A lower bound on the ³P energy of Rb²⁹⁺, starting from three moments of the distance between electrons

In Rb²⁹⁺, N = 8 electrons move around a fixed nucleus of charge Z = 37. In atomic units their nonrelativistic Hamiltonian is H = Σ h_i + Σ 1/r_ij, with h = −½∇² − Z/r and the second sum over the 28 pairs. We bound E, the lowest energy with total spin S = 1, orbital angular momentum L = 1 and even parity, in the continuum and not just in a basis set. H conserves those and the z components of S and L, so we fix them all. States and levels of H always mean those of this sector. Working is shown rounded, but the final bounds have been verified in interval arithmetic from the exact integrals. Bounds on E are rounded outwards, and the windows between them come from the printed numbers. Some other working uses unrounded values, so its last digits may not match, and a number printed as zero may only be small.

Shells and pairs
The levels of h are −Z²/2n², which is −684.5 for the K shell (1s) and −171.125 for the L shell (2s and 2p). Call everything orthogonal to them external, or X. There h ≥ −Z²/18 = −76.1. The lowest occupation of the shells is K²L⁶, with a one-electron energy of −(7/4)Z² = −2395.75. Its only ³P term comes from the configuration 1s² 2s² 2p⁴.

The mean of any function of r₁₂ in a pair state is a combination of the direct and exchange radial integrals F^k and G^k of its k-th Legendre component. For Z = 1 these are:
integral | r₁₂ | 1/r₁₂ | 1/r₁₂²
F⁰(1s,1s) | 35/16 | 5/8 | 2/3
F⁰(1s,2s) | 1007/162 | 17/81 | 0.09007
G⁰(1s,2s) | −896/19683 | 16/729 | 512/10935
F⁰(1s,2p) | 2549/486 | 59/243 | 0.08833
G¹(1s,2p) | −896/2187 | 112/2187 | 256/3645
F⁰(2s,2s) | 2167/256 | 77/512 | 4/105
F⁰(2s,2p) | 2001/256 | 83/512 | 17/420
G¹(2s,2p) | −837/256 | 45/512 | 3/56
F⁰(2p,2p) | 1815/256 | 93/512 | 11/210
F²(2p,2p) | −165/256 | 45/512 | 2/21

They scale as 1/Z, Z and Z². Here are the pair states at Z = 37, with the mean number of pairs that the ³P term has in each.
pair | number | integrals | ⟨r₁₂⟩ | ⟨1/r₁₂⟩ | ⟨1/r₁₂²⟩
1s² ¹S | 1 | F⁰ | 0.05912 | 23.12 | 912.7
1s2s ¹S | 1 | F⁰ + G⁰ | 0.1668 | 8.578 | 187.4
1s2s ³S | 3 | F⁰ − G⁰ | 0.1692 | 6.953 | 59.20
1s2p ¹P° | 2 | F⁰ + (1/3)G¹ | 0.1381 | 9.615 | 153.0
1s2p ³P° | 6 | F⁰ − (1/3)G¹ | 0.1454 | 8.352 | 88.87
2s² ¹S | 1 | F⁰ | 0.2288 | 5.564 | 52.15
2s2p ¹P° | 2 | F⁰ + (1/3)G¹ | 0.1818 | 7.082 | 79.86
2s2p ³P° | 6 | F⁰ − (1/3)G¹ | 0.2407 | 4.914 | 30.97
2p² ¹S | 1/3 | F⁰ + (2/5)F² | 0.1846 | 8.021 | 123.9
2p² ³P | 4 | F⁰ − (1/5)F² | 0.1951 | 6.070 | 45.63
2p² ¹D | 5/3 | F⁰ + (1/25)F² | 0.1909 | 6.851 | 76.92
The pairs 2s² ¹S and 2p² ¹S have the same symmetry. The element between them, −G¹(2s,2p)/√3, is 0.05102 for r₁₂ and −1.878 for 1/r₁₂.

The upper bound
Summed over the pairs, the repulsion is 23.12 + 8.578 + 3·6.953 + 2·9.615 + 6·8.352 + 5.564 + 2·7.082 + 6·4.914 + (1/3)·8.021 + 4·6.070 + (5/3)·6.851 = 209.5, so the hydrogenic state has the energy −2186.3. With Z − q in place of Z in its orbitals, it has −(7/4)(Z² − q²) + 5.662(Z − q). That is least at q = 1.62, and gives E ≤ −2190.8. Hydrogenic orbitals with the separate charges 36.6 for 1s, 35.1 for 2s and 33.7 for 2p, made orthogonal in order of n, give E ≤ −2193.4.

A first lower bound
Bazley's inequality says that 1/r₁₂ ≥ Π(Π r₁₂ Π)⁻¹Π for any projector Π on pair states. For each pair we may choose Π according to where the other electrons are, since that commutes with everything that acts on the pair. Take Π to project on the KK, KL or LL pair states, whichever makes the number of K electrons 2. The resulting Hamiltonian conserves the occupation of the shells. With two K electrons, each pair within the K and L shells keeps a repulsion of 1/⟨r₁₂⟩. The exception is 2s² ¹S with 2p² ¹S, whose 2 × 2 matrix has to be inverted. That gives them 4.658 and 5.771, with −1.287 between them. All other pairs keep nothing.

In K²L⁶ the repulsion kept is 16.91 + 5.996 + 3·5.909 + 2·7.243 + 6·6.876 + 4.658 + 2·5.501 + 6·4.154 + (1/3)·5.771 + 4·5.126 + (5/3)·5.238 = 168.1, which gives an energy of −2227.6. In K²L⁵X, the K and L electrons must have spin 1/2 or 3/2. Of such terms, 1s² 2s² 2p³ ⁴S° keeps the least repulsion, 16.91 + 5.996 + 3·5.909 + (3/2)·7.243 + (9/2)·6.876 + 4.658 + (3/2)·5.501 + (9/2)·4.154 + 3·5.126 = 129.4. In the same way, each other occupation that occurs in the sector has a floor under its energy.
occupation | one-electron energy ≥ | lowest term | repulsion kept | floor
K²L⁵X | −2300.7 | 1s² 2s² 2p³ ⁴S° | 129.4 | −2171.3
K²L⁴X² | −2205.6 | 1s² 2s² 2p² with 1s² 2p⁴ ³P | 96.2 | −2109.4
KL⁶X | −1787.3 | – | 0 | −1787.3
KL⁵X² | −1692.2 | – | 0 | −1692.2
L⁷X | −1273.9 | – | 0 | −1273.9
L⁶X² | −1178.9 | – | 0 | −1178.9
Of the remaining occupations that symmetry doesn't rule out, K²L³X³ has the lowest floor, −2042.5.
Every floor is higher, so E ≥ −2227.7.

Spending the spare energy
The other occupations have energy to spare, and we can trade it for more repulsion in the lowest one. Write V = 1/r₁₂, W = Π(Π r₁₂ Π)⁻¹Π and Q = 1 − Π. Bazley's inequality loses Δ = ΠVΠ − W. For any operator Y, expanding (1 − r₁₂Y)†V(1 − r₁₂Y) ≥ 0 gives V ≥ Y + Y† − Y†r₁₂Y. With Y = (1 − τ)W + τVΠ, that is V ≥ ΠVΠ − (1 − τ)²Δ + τ(QVΠ + ΠVQ). The last term takes the pair out of Π, and we remove it by completing a square with any κ > 0:
V ≥ ΠVΠ − (1 − τ)²Δ − τ²σ²/κ − κQ, where σ² = ΠV²Π − (ΠVΠ)².
The best τ is Δκ/(Δκ + σ²), which recovers τΔ. In return, a pair that is outside Π now attracts with strength κ. We use this only where the other electrons' shells are those of K²L⁶ less a pair in Π, with its own κ and τ for KK, KL and LL pairs, and keep Bazley's inequality elsewhere.

For example, 1s2p ³P° has Δ = 8.352 − 1/0.1454 = 1.48 and σ² = 88.87 − 8.352² = 19.1. For small κ a class of pairs recovers about κΔ²/σ². Q can be divided as well. Let a pair with both electrons external pay κ′ in place of κ. If σ′² is the share of σ² that comes from such states, then σ²/κ becomes (σ² − σ′²)/κ + σ′²/κ′. Finding σ′² takes further exact integrals, beyond the three moments. Summed over the pairs:
pairs | Δ | σ² | σ′² | Δ²/σ²
KK | 6.21 | 378 | 262 | 0.10
KL | 19.3 | 382 | 142 | 0.98
LL | 15.8 | 222 | 124 | 1.1

Each other occupation pays for every pair whose removal leaves the same shells as removing a pair from K²L⁶. Its spare energy, the height of its floor above −2227.6, has to cover both that payment and the gain in the bound.
occupation | spare energy | payment
K²L⁵X | 56.4 | 2κ_KL + 5κ_LL
K²L⁴X² | 118.2 | κ′_LL
KL⁶X | 440.3 | κ_KK + 6κ_KL
KL⁵X² | 535.4 | κ′_KL
L⁷X | 953.7 | 7κ_KK
L⁶X² | 1049 | κ′_KK

The occupation with the least to spare for each payment is K²L⁵X. A unit of its spare energy buys at first 0.98/2 = 0.49 from KL pairs or 1.1/5 = 0.23 from LL pairs, if κ′ = κ. It pays nothing for KK pairs, so only the other occupations limit κ_KK. We optimize the prices in several forms, to two digits, and note which occupation has the least left over.
form | κ_KK | κ_KL | κ_LL | κ′_KK | κ′_KL | κ′_LL | least left over | gain
all equal | 6.5 | 6.5 | 6.5 | 6.5 | 6.5 | 6.5 | K²L⁵X | 10.4
only KK pairs | 130 | 0 | 0 | 130 | 0 | 0 | L⁷X | 4.2
only KK and KL pairs | 130 | 21 | 0 | 130 | 21 | 0 | K²L⁵X | 14.2
only KK and LL pairs | 130 | 0 | 9.1 | 130 | 0 | 9.1 | K²L⁵X | 10.5
κ′ = κ in each class | 130 | 14 | 2.6 | 130 | 14 | 2.6 | K²L⁵X | 14.7
all free | 130 | 11 | 3 | 1000 | 510 | 98 | K²L⁵X | 19.3

The proof
KK pairs: σ²/κ is 116/130 + 262/1000 = 1.15, so take τ = 0.84 ≈ 6.21/(6.21 + 1.15). The loss is 0.16²·6.21 + 0.84²·1.15 = 0.972.
KL pairs: σ²/κ is 241/11 + 142/510 = 22.2, so take τ = 0.47 ≈ 19.3/(19.3 + 22.2). The loss is 0.53²·19.3 + 0.47²·22.2 = 10.3.
LL pairs: σ²/κ is 98.0/3 + 124/98 = 33.9, so take τ = 0.32 ≈ 15.8/(15.8 + 33.9). The loss is 0.68²·15.8 + 0.32²·33.9 = 10.8.
So K²L⁶ keeps a repulsion of 209.5 − 22.1 = 187.4, for an energy of −2208.4. After paying, the lowest other floors are −2171.3 − 2·11 − 5·3 = −2208.3 for K²L⁵X, −2109.4 − 98 = −2207.4 for K²L⁴X² and −1692.2 − 510 = −2202.2 for KL⁵X².

Result
−2208.4 ≤ E ≤ −2193.4. The window of 15.0 is 7.2% of the hydrogenic state's repulsion, where Bazley's inequality alone left 34.3.